Does a four-body molecule of mass ratio 10 lie below its two atoms?

In the 3D continuum and in atomic units, two particles of mass 10 and charge 1 and two of mass 1 and charge −1 interact by Coulomb forces alone. No exchange symmetry is imposed. Bound E, the bottom of the spectrum at zero total momentum.

Final and intermediate bounds are rounded outwards (lower ones down, upper ones up), with their coefficients rounded in the safe direction. Percentages come from the printed bounds, and any after "at least" is rounded down.

1. Hylleraas and Ore's state. Call the positive particles 3 and 4, a distance R apart. Take ψ = φ + χ, with φ = exp(−(10r₁₃ + r₁₄ + 10r₂₄ + r₂₃)/2) and χ the same with 1 and 2 swapped. ψ is also unchanged by swapping 3 with 4, or (1, 2) with (3, 4). So the two repulsions, the four attractions and the four ⟨p²⟩ are each equal, and χ² counts as φ². At fixed R the integrals over 1 and 2 factor into convolutions, here divided by 4π.
For φ², in units of 2/970299, e^(−10r) with e^(−r) gives f = −(40/R − 990)e^(−R) + (40/R + 99)e^(−10R). A factor 1/r on the first gives g = −(99/R − 9801/2)e^(−R) + (99/R)e^(−10R) and one on the second gives h = (990/R)e^(−R) − (990/R + 9801/2)e^(−10R).
The norm is ∫f²R² ≈ 226720.0, each repulsion is ∫f²R = 213945.5025 + 1600·ln(121/40) ≈ 215716.6, and the attractions are ∫fgR² ≈ 1143927 and ∫fhR² ≈ 216628.6. By parts, each p² gives (10∫fgR² + ∫fhR²)/2 ≈ 5827950.
For φχ, in units of 1/7986, e^(−11r/2) with e^(−11r/2) gives f = (12 + 66R + 121R²)e^(−11R/2). A factor 1/r on the first gives g = (66 + 363R)e^(−11R/2).
The norm is ∫f²R² = 432/121, each repulsion is ∫f²R = 1200/121, and the attractions are ∫fgR² = 1512/121. With θ the angle at 1, ∇₁φ·∇₁χ = (5 + (101/4)·cos θ)φχ, and by parts 1 + cos θ averages like 4/(11r₁₃). So each p² gives (101/11)∫fgR² − (81/4)∫f²R² = 56484/1331.
Adding them with the weights 1 and (243/4)², the squared ratio of their units, ⟨pᵢ²⟩ ≤ 24.9465 for all four, and the four attractions less the two repulsions are at least 10.0082. As Σ 1/(2mᵢ) = 1.1, the best dilation gives E ≤ −10.0082²/(4·1.1·24.9465) ≤ −0.9125.

2. Equal shares. Drop the repulsions, and let each particle split its kinetic energy equally among its attractive pairs. Each of the 4 pairs is a hydrogen atom, ak² − 1/r ≥ −1/(4a), where k is conjugate to r and a = 1/40 + 1/4 = 0.275. So E ≥ −4/(4·0.275) = −40/11 ≥ −3.6364.

3. Tuned shares. Write the momenta as Q/2 + uᵢ for the positive particles and −Q/2 + vⱼ for the negative ones, where Σ uᵢ = Σ vⱼ = 0. Let S = Σ uᵢ² and S′ = Σ vⱼ². The commutators of rᵢⱼ with uᵢ, −vⱼ and Q are 1/2, 1/2 and 1 times the canonical one. The kinetic energy is S/20 + S′/2 + 0.275Q². Since (1/2)·0.267 + (1/2)·0.846 + 0.4435 = 1, k = 0.267uᵢ − 0.846vⱼ + 0.4435Q is conjugate to rᵢⱼ, and Σ k² ≤ 0.14258S + 1.4315S′ + 0.78677Q². With a = 0.349, aΣ k² is at most the kinetic energy, term by term, so E ≥ −4/(4·0.349) = −1000/349 ≥ −2.8654.

4. Onsager's argument. Split 1/r = w + s with s = δ/(e^(δr) − 1). At wavenumber cδ, w's Fourier transform is proportional to 1/c² − Σ 2n/(n² + c²)², which is positive (Mathieu). So Σ qᵢqⱼw ≥ 0 with i = j included, and w(0) = δ/2. The w terms of all pairs are at least −(2 + 2)δ/4. Of the s terms keep only the attractions, with the last step's a and Hulthén's ak² − s ≥ −(1 − aδ)²/(4a):
E ≥ −4(1 − 0.349δ)²/(4·0.349) − δ ≥ −2.8654 + δ − 0.349δ². At δ = 1.4, E ≥ −2.1495.

Result: −2.1495 ≤ E ≤ −0.9125. Relative to the binding of two separate atoms, 10/11, the gaps are 300% (equal shares), 215% (tuned shares) and 136% (Onsager). Two separate atoms of reduced mass 10/11 have the energy −10/11. The trial state is at least 0.37% lower, so the system can't split that way (an ion and a free particle aren't examined). Both energies scale with the reduced mass, so that holds at every mass ratio.